The lowest band of a two-dimensional electron in a reversing magnetic field

H = −∂²/∂x² + (−i∂/∂y − A(x))² acts in the continuum plane. The field B = A′ is 1 for x < 0, 2 for 0 < x < 0.5, −0.5 for 0.5 < x < 2 and 1 for x > 2, and A(0) = 0. Enclose E, the bottom of the spectrum.

Bounds are rounded outwards (lower ones down, upper ones up), and the least values of G and the parabolas' minima are rounded down. Gaps come from the printed numbers.

Here A = x, 2x, −½x + 1.25 and x − 1.75 in turn. For ψ = e^(iky)f(x), the potential for f is (A − k)², with lowest level E(k). The commutator of the two velocities gives H ≥ B ≥ −0.5. Keeping some kinetic energy, H ≥ −0.6975∂²/∂x² + 0.55B, a potential with steps 0.55, 1.1, −0.275 and 0.55 whose spectrum starts above 0.297.

From above, take f = 4 + 3x − x² on −1 < x < 4, and 0 elsewhere.
x | ∫f² | ∫f′² | ∫Af² | ∫A²f²
−1 to 0 | 181/30 | 49/3 | −97/60 | 71/105
0 to 0.5 | 2629/240 | 19/6 | 5723/960 | 13889/3360
0.5 to 2 | 4329/80 | 3/2 | 42237/1280 | 201807/8960
2 to 4 | 496/15 | 62/3 | 416/15 | 3047/105
The best k is ⟨A⟩ ≈ 0.6247, with energy 0.4000 + 0.5410 − 0.3903, so E ≤ 0.551.

At k = 0.6, for any continuous F, expanding ∫(f′ + Ff)² ≥ 0 bounds E(k) by the least of G = F′ − F² + (A − 0.6)².
x | F | G | least
below 0 | −0.86 + 0.8x | 0.4204 + 0.176x + 0.36x² | 0.398
0 to 0.25 | −0.86 + 0.84x | 0.4604 − 0.9552x + 3.2944x² | 0.391
0.25 to 0.5 | −0.86 + 0.84x | 0.4604 − 0.9552x + 3.2944x² | 0.427
0.5 to 0.75 | −0.66 + 0.44x | 0.4269 − 0.0692x + 0.0564x² | 0.405
0.75 to 1 | −0.66 + 0.44x | 0.4269 − 0.0692x + 0.0564x² | 0.406
1 to 1.25 | −0.66 + 0.44x | 0.4269 − 0.0692x + 0.0564x² | 0.414
1.25 to 1.5 | −0.66 + 0.44x | 0.4269 − 0.0692x + 0.0564x² | 0.428
1.5 to 1.75 | −0.6 + 0.4x | 0.4625 − 0.17x + 0.09x² | 0.410
1.75 to 2 | −0.53 + 0.36x | 0.5016 − 0.2684x + 0.1204x² | 0.400
2 to 2.25 | −0.77 + 0.48x | 5.4096 − 3.9608x + 0.7696x² | 0.393
2.25 to 2.5 | −1.04 + 0.6x | 5.0409 − 3.452x + 0.64x² | 0.410
2.5 to 2.75 | −1.14 + 0.64x | 4.8629 − 3.2408x + 0.5904x² | 0.415
2.75 to 3 | −1.14 + 0.64x | 4.8629 − 3.2408x + 0.5904x² | 0.415
above 3 | −1.92 + 0.9x | 2.7361 − 1.244x + 0.19x² | 0.699
So E(0.6) ≥ 0.391, against an uncertified estimate of 0.456.

Outside −2.5 ≤ k ≤ 3.5, |A − k| ≥ 2.5 for 0 ≤ x ≤ 2. Any zero of A − k then has 2.5 magnetic lengths of uniform field on each side. Cut out with Neumann ends, that oscillator starts above 0.98|B|, and the potential is higher everywhere else, so E(k) ≥ 0.98. In between, E(k) − k² is a minimum of functions linear in k, so it's concave and lies above its chords. Fine step potentials bound E(k) at each node:
k | E(k) ≥ | parabola below E back to the last node (rounded) | its minimum
−2.5 | 1.000 | – | –
−1.6 | 1.007 | k² + 4.1078k + 5.0194 | 0.800 at −2.05
−0.7 | 1.040 | k² + 2.3367k + 2.1857 | 0.820 at −1.17
0.3 | 0.529 | k² − 0.1110k + 0.4723 | 0.469 at 0.06
0.6 | 0.455 | k² − 1.1467k + 0.7830 | 0.454 at 0.57
0.7 | 0.461 | k² − 1.2400k + 0.8390 | 0.454 at 0.62
1 | 0.560 | k² − 1.3700k + 0.9300 | 0.461 at 0.7
1.4 | 0.805 | k² − 1.7875k + 1.3475 | 0.560 at 1
2.2 | 0.993 | k² − 3.3650k + 3.5560 | 0.725 at 1.68
3.5 | 0.999 | k² − 5.6954k + 8.6828 | 0.573 at 2.85
The weakest stretch, 0.3 to 0.6, gives E ≥ 0.454.

Finite elements at k = 0.615 give E ≤ 0.455744. Adding nodes where the bound is weakest, with each E(k) bounded to five places:
nodes | weakest k | lower | gap/max abs(B) | seconds
2 | 0.50 | −8.0 | 4.2 | 0.8
4 | 2.16 | −0.8 | 0.63 | 1
7 | 1.42 | 0.383 | 0.036 | 2
11 | 0.62 | 0.45529 | 2.3e-4 | 3
12 | 0.63 | 0.455676 | 3.4e-5 | 4
With 12 nodes, the parabolas stay above the unrounded upper bound outside [0.6, 0.7], so any minimizing k lies there.

At k = 0.615, ⟨x⟩ ≈ 1.48, ⟨(A − k)²⟩ ≈ 0.168 and E″ ≈ 1.5, and the regions hold 0.0576, 0.0986, 0.5442 and 0.2996 of the state (uncertified). The band dips at least 0.544 below the bulk Landau level 1.